Model of an ion on its first red and second blue sidebands: seventh level of a sector

A doublet (σz = ±1, σ₊ = σ₋† = |↑⟩⟨↓|) couples to an untruncated oscillator a. In units of a's quantum,
H = a†a + 0.1σz + (aσ₊ + a†σ₋) + 0.4(a†²σ₊ + a²σ₋).
Enclose the seventh-lowest eigenvalue E among the states that H connects to |0,↓⟩ (no quanta).

Bounds are rounded outwards (lower ones down, upper ones up). Gaps come from the printed numbers.

aσ₊ annihilates |0,↓⟩, and a†²σ₊ and a†σ₋ alternately generate |0,↓⟩, |2,↑⟩, |3,↓⟩, |5,↑⟩, |6,↓⟩, …. In this chain d(n) = ⟨n|H|n⟩ and β(n) = ⟨n−1|H|n⟩², counting sites from 0.
|3j,↓⟩: d(2j) = 3j − 0.1, β(2j) = 3j.
|3j+2,↑⟩: d(2j+1) = (3j+2) + 0.1 = 3j + 2.1, β(2j+1) = 0.16(3j+2)(3j+1).
Thus d = −0.1, 2.1, 2.9, 5.1, 5.9, 8.1, 8.9, 11.1, … and β = 0, 0.32, 3, 3.2, 6, 8.96, 9, 17.6, ….

For any weight q > 0, a link can lower the energy by at most qψ(n)² + (β/q)ψ(n−1)², by a completed square. So H ≥ diag R, with R(n) = d(n) − q(n) − β(n+1)/q(n+1) and q(0) = 0. For the tail, q(2j) = 0.25(3j) and q(2j+1) = 0.5(3j+2) give
R(2j) = 3j − 0.1 − 0.25(3j) − 0.32(3j+1) = 1.29j − 0.42,
R(2j+1) = 3j + 2.1 − 0.5(3j+2) − 4 = 1.5j − 2.9.
Beyond site 19, R(n) ≥ R(21) = 12.1 ≥ x = 7.159, so there the pivots of H − x, eliminated inwards by p(n) = d(n) − x − β(n+1)/p(n+1), are at least q(n). From q(20) = 7.5, rounding down:
p(19): 21.941 − 30/7.5 → 17.941
p(18): 19.741 − 129.92/17.941 → 12.499
p(17): 18.941 − 27/12.499 → 16.78
p(16): 16.741 − 104/16.78 → 10.543
p(15): 15.941 − 24/10.543 → 13.664
p(14): 13.741 − 80.96/13.664 → 7.815
p(13): 12.941 − 21/7.815 → 10.253
p(12): 10.741 − 60.8/10.253 → 4.811
p(11): 9.941 − 18/4.811 → 6.199
p(10): 7.741 − 43.52/6.199 → 0.72
p(9): 6.941 − 15/0.72 → −13.893
p(8): 4.741 + 29.12/13.893 → 6.837
p(7): 3.941 − 12/6.837 → 2.185
p(6): 1.741 − 17.6/2.185 → −6.314
p(5): 0.941 + 9/6.314 → 2.366
p(4): −1.259 − 8.96/2.366 → −5.046
p(3): −2.059 + 6/5.046 → −0.87
p(2): −4.259 + 3.2/0.87 → −0.581
p(1): −5.059 + 3/0.581 → 0.104
p(0): −7.259 − 0.32/0.104 → −10.336
With six negative pivots, Sylvester's law of inertia allows at most six levels below x, so E ≥ 7.159.

Cutting the chain after site 19 can only raise each level (Ritz). At x = 7.161, rounding up:
p(19): 21.939 → 21.939
p(18): 19.739 − 129.92/21.939 → 13.818
p(17): 18.939 − 27/13.818 → 16.986
p(16): 16.739 − 104/16.986 → 10.617
p(15): 15.939 − 24/10.617 → 13.679
p(14): 13.739 − 80.96/13.679 → 7.821
p(13): 12.939 − 21/7.821 → 10.254
p(12): 10.739 − 60.8/10.254 → 4.81
p(11): 9.939 − 18/4.81 → 6.197
p(10): 7.739 − 43.52/6.197 → 0.717
p(9): 6.939 − 15/0.717 → −13.981
p(8): 4.739 + 29.12/13.981 → 6.822
p(7): 3.939 − 12/6.822 → 2.18
p(6): 1.739 − 17.6/2.18 → −6.334
p(5): 0.939 + 9/6.334 → 2.36
p(4): −1.261 − 8.96/2.36 → −5.057
p(3): −2.061 + 6/5.057 → −0.874
p(2): −4.261 + 3.2/0.874 → −0.599
p(1): −5.061 + 3/0.599 → −0.052
p(0): −7.261 + 0.32/0.052 → −1.107
Seven are negative, so E < 7.161.

Likewise, with more digits and enough sites to converge, for levels 1 to 8:
level | uncoupled | lower | upper
1 | −0.1 | −0.3548 | −0.3547
2 | 2.1 | 0.4840 | 0.4841
3 | 2.9 | 1.9843 | 1.9844
4 | 5.1 | 3.4776 | 3.4777
5 | 5.9 | 4.4926 | 4.4927
6 | 8.1 | 5.8411 | 5.8412
7 | 8.9 | 7.1604 | 7.1605
8 | 11.1 | 8.2053 | 8.2054
Levels 1 and 2 stay at least 0.838 apart.

Levels 6 to 8 have the mean spacing D ≈ 1.18. Each row is a separate certificate, whose pivots keep more digits than the worked ones.
last site kept | lower (pivots) | upper (chain cut there) | gap/D | time
6 | 1.6 (tail) | 12.4 | 9.2 | 4 ms
8 | 3.10 (tail) | 9.66 | 5.6 | 4 ms
12 | 6.10 (tail) | 7.38 | 1.1 | 4 ms
16 | 7.1567 | 7.1659 | 0.0078 | 5 ms
20 | 7.160481 | 7.160510 | 2.5e-5 | 5 ms
24 | 7.160494089 | 7.160494113 | 2.0e-8 | 5 ms
(tail): set by the least R further out.

The uncertified eigenvector's largest weights are 27% on |5,↑⟩, 11% on |17,↑⟩ and 10% on |8,↑⟩, with ⟨a†a⟩ ≈ 10.5 and ⟨σz⟩ ≈ 0.262.